Sobolev-type inequalities for a quartic potential on the line

(a) A particle on the line has H = −d²/dx² + V with V = x⁴ + 9x² + 2|x| (ħ²/2m = 1). E₀ is its lowest energy among odd states. Bound E₀ from below by integrals over the classically allowed region.
(b) As in (a), with V = x⁴ + 9x² + 4|x|.

Bounds are rounded outwards (lower ones down, upper ones up), and integrals are rounded up. Gaps and percentages come from the rounded numbers as printed.

(a) Writing ψ = xf(|x|) makes f a radial function in 3 dimensions, with ∇²f = f″ + 2f′/x and weight x². Below, x stands for |x|.

On the line, a well −v binds with energy at most κ², where κ^(2p − 1) = Cₚ∫vᵖ, C₁ = 1/2, C₂ = 3/16 and C₃ = 5/36 (Keller's sharp form of Sobolev's inequality). In the variable ln x, H ≥ μ says that the well x²(μ − V) binds with κ ≤ 1/2. V increases, so for μ = V(R) it is enough that Cₚ∫x^(2p − 1)(μ − V)ᵖ dx over (0, R) is at most (1/2)^(2p − 1).

With x = Rs, μ − V = a(1 − s⁴) + b(1 − s²) + k(1 − s), where a = R⁴, b = 9R² and k = 2R. Let Iₚ = ∫x^(2p − 1)(μ − V)ᵖ over (0, R).

I₁ = R²(a/3 + b/4 + k/6) = R⁶/3 + 9R⁴/4 + R³/3. At R = 0.75, with each term rounded up, that is at most 0.0594 + 0.712 + 0.1407 = 0.9121, within the allowed 1, so E₀ ≥ 0.75⁴ + 9·0.75² + 2·0.75 = 1761/256 > 6.878.

I₂ = R⁴(a²/12 + 7ab/60 + 13ak/180 + b²/24 + 11bk/210 + k²/60) = R¹²/12 + 21R¹⁰/20 + 13R⁹/90 + 27R⁸/8 + 33R⁷/35 + R⁶/15. At R = 0.75, with each term rounded up, that is at most 0.0027 + 0.0592 + 0.0109 + 0.3379 + 0.1259 + 0.0119 = 0.5485, within the allowed 2/3, so E₀ ≥ 0.75⁴ + 9·0.75² + 2·0.75 = 1761/256 > 6.878.

I₃ = R⁶(8a³/315 + 29a²b/560 + 12a²k/385 + ab²/28 + 2609abk/60060 + 41ak²/3080 + b³/120 + 71b²k/4620 + bk²/105 + k³/504) = 8R¹⁸/315 + 261R¹⁶/560 + 24R¹⁵/385 + 81R¹⁴/28 + 7827R¹³/10010 + 3775R¹²/616 + 1917R¹¹/770 + 12R¹⁰/35 + R⁹/63. At R = 0.7, with each term rounded up, that is at most 0.0001 + 0.0016 + 0.0003 + 0.0197 + 0.0076 + 0.0849 + 0.0493 + 0.0097 + 0.0007 = 0.1739, within the allowed 9/40, so E₀ ≥ 0.7⁴ + 9·0.7² + 2·0.7 = 60501/10000 > 6.050.

Upper bound. The mean energy of any trial state is at least E₀. The state f = e^(−a²x²/2) has ⟨xⁿ⁺²⟩/⟨xⁿ⟩ = (n + 3)/(2a²) and ⟨x⟩ = 2/(√π·a), and kinetic energy 3a²/2. So ⟨H⟩ = 3a²/2 + 15/(4a⁴) + 27/(2a²) + 4/(√π·a), which has a minimum near a = 1.86, and a = 9/5 gives E₀ ≤ 243/50 + 3125/8748 + 25/6 + 20/(9√π) < 10.638.

So 6.878 ≤ E₀ ≤ 10.638, a gap of 35% of the height above the bottom of the well. Numerically (uncertified) E₀ ≈ 10.6175. On the same scale the lower bounds 6.878, 6.878 and 6.050 miss it by 35%, 35% and 43%, and the upper by 0.19%.

(b) With x = Rs, μ − V = a(1 − s⁴) + b(1 − s²) + k(1 − s), where a = R⁴, b = 9R² and k = 4R.

I₁ = R²(a/3 + b/4 + k/6) = R⁶/3 + 9R⁴/4 + 2R³/3. At R = 0.73, with each term rounded up, that is at most 0.0505 + 0.639 + 0.2594 = 0.9489, within the allowed 1, so E₀ ≥ 0.73⁴ + 9·0.73² + 4·0.73 > 8.000.

I₂ = R⁴(a²/12 + 7ab/60 + 13ak/180 + b²/24 + 11bk/210 + k²/60) = R¹²/12 + 21R¹⁰/20 + 13R⁹/45 + 27R⁸/8 + 66R⁷/35 + 4R⁶/15. At R = 0.74, with each term rounded up, that is at most 0.0023 + 0.0518 + 0.0193 + 0.3035 + 0.2292 + 0.0438 = 0.6499, within the allowed 2/3, so E₀ ≥ 0.74⁴ + 9·0.74² + 4·0.74 > 8.188.

I₃ = R⁶(8a³/315 + 29a²b/560 + 12a²k/385 + ab²/28 + 2609abk/60060 + 41ak²/3080 + b³/120 + 71b²k/4620 + bk²/105 + k³/504) = 8R¹⁸/315 + 261R¹⁶/560 + 48R¹⁵/385 + 81R¹⁴/28 + 7827R¹³/5005 + 19367R¹²/3080 + 1917R¹¹/385 + 48R¹⁰/35 + 8R⁹/63. At R = 0.68, with each term rounded up, that is at most 0.0001 + 0.001 + 0.0004 + 0.0131 + 0.0104 + 0.0615 + 0.0716 + 0.029 + 0.004 = 0.1911, within the allowed 9/40, so E₀ ≥ 0.68⁴ + 9·0.68² + 4·0.68 > 7.095.

Upper bound. The state f = e^(−a²x²/2) has ⟨xⁿ⁺²⟩/⟨xⁿ⟩ = (n + 3)/(2a²) and ⟨x⟩ = 2/(√π·a), and kinetic energy 3a²/2. So ⟨H⟩ = 3a²/2 + 15/(4a⁴) + 27/(2a²) + 8/(√π·a), which has a minimum near a = 1.91, and a = 15/8 gives E₀ ≤ 675/128 + 1024/3375 + 96/25 + 64/(15√π) < 11.825.

So 8.188 ≤ E₀ ≤ 11.825, a gap of 31% of the height above the bottom of the well. Numerically (uncertified) E₀ ≈ 11.8172. On the same scale the lower bounds 8.000, 8.188 and 7.095 miss it by 32%, 31% and 40%, and the upper by 0.066%.